Bosons in a Landau level at ν = 2 with V₀ and V₂ repulsion: bounds in the thermodynamic limit

Bosons are restricted to a Landau level of the infinite plane, at filling ν = 2. Pairs of relative angular momentum m have the energies V₀ = 1 and V₂ = 1, and the others none. The magnetic length is 1. Bound e, the least energy per particle of a translation-invariant state.

Bounds are rounded outwards (lower ones down, upper ones up). Gaps come from the printed numbers.

Uncorrelated bosons have e₀ = 2ν Σ V_m = 8. A condensate with one vortex per cell has e = ν Σ_G u(G) over the reciprocal lattice, with u = Σ V_m L_m(G²) exp(−G²/2) = (2 − 2 G² + (1/2) G⁴) exp(−G²/2). Averaged over translations, these bound e from above. Each u is taken at the unrounded G, and r collects the further shells and the rounding.
Triangular, G ≈ 0, 2.69, 4.67, 5.39: 2·[2 + 6·0.367 + 6·0.00367 + 6·0.000182 + r] ≤ 8.46, with r ≈ 0.0002.
Square, G ≈ 0, 2.51, 3.54, 5.01: 2·[2 + 4·0.396 + 4·0.104 + 4·0.000933 + r] ≤ 8.02, with r ≈ 0.003.
Rectangular of aspect 2.5 (the best of 32 further shapes), G ≈ 0, 1.59, 3.17, 3.96: 2·[2 + 2·0.0375 + 2·0.213 + 2·0.0365 + r] ≤ 5.28, with r ≈ 0.066.

The pair projector on m has the Fourier transform 4π L_m(q²) exp(−q²/2), with Laguerre's L_m. A positive-definite interaction costs at least its Hartree energy less its self-energy, which for that projector is ν − (−1)^m per particle. Pairs with odd m don't occur, so their energies can be changed freely, and the others can be lowered. So use any pair energies w_m with w_m ≤ V_m for even m and P(x) = Σ w_m L_m(x) ≥ 0 for x = q² ≥ 0. Then e ≥ Σ_even w_m + 3 Σ_odd w_m.
With w₀, …, w₃ = 1, 0.38, 0.45, 0, Σ w_m L_m(x) = 1.83 − 1.28 x + 0.45 x²/2!. An exact root count shows P ≥ 0, with a local minimum of 0.0096 at q ≈ 1.69. So e ≥ 1·1.45 + 3·0.38 ≥ 2.59.
With w₀, …, w₅ = 1, 0.386, 0.502, 0.161, 0, −0.018, Σ w_m L_m(x) = 2.031 − 1.783 x + 0.805 x²/2! + 0.019 x³/3! − 0.09 x⁴/4! + 0.018 x⁵/5!. An exact root count shows P ≥ 0, with local minima of 0.0011 at q ≈ 1.54 and 0.58 at q ≈ 3.90. So e ≥ 1·1.502 + 3·0.529 ≥ 3.08.

The table gives the best such bound, with w_m to six places, as more m are used, so its rows are separate certificates that can beat the more coarsely rounded working above. It also describes the dual optimum (uncertified): the rings where P = 0, which carry all its structure factor, and its pairs per particle in each channel, which would be 4 without correlations.
m ≤ | e ≥ | gap | first rings, q | pairs, m = 0, 2, … | time
1 | 1.00 | 157% | – | 1.00 | 0.1 s
3 | 2.60 | 99% | 1.69 | 2.61, 0 | 0.5 s
5 | 3.09 | 81% | 1.54, 3.92 | 3.10, 0, 8.64 | 0.4 s
7 | 3.09 | 81% | 1.54, 3.92 | 3.10, 0, 8.64, 1.33 | 0.3 s
9 | 3.12 | 79% | 1.53, 3.81 | 3.13, 0, 8.16, 4.92 | 0.4 s
13 | 3.15 | 78% | 1.52, 3.64, 4.42 | 3.16, 0, 7.74, 6.20 | 0.5 s
21 | 3.15 | 78% | 1.52, 3.62, 4.35 | 3.16, 0, 7.71, 6.24 | 0.7 s
33 | 3.16 | 78% | 1.51, 3.61, 4.30 | 3.16, 0, 7.71, 6.25 | 1 s
So 3.16 ≤ e ≤ 5.28, with the lower bound from the row m ≤ 33, whose own certificate isn't printed. Gaps are shares of e₀ − 5.28 = 2.72, and include the trial state's error.

Other fillings, with m ≤ 21:
ν | e ≥ | e ≤ | best state tried
2/3 | 0.49 | 1.76 | rectangular of aspect 2.5
3/2 | 2.14 | 3.96 | rectangular of aspect 2.5
3 | 5.22 | 7.92 | rectangular of aspect 2.5
6 | 11.54 | 15.84 | rectangular of aspect 2.5
20 | 41.40 | 52.80 | rectangular of aspect 2.5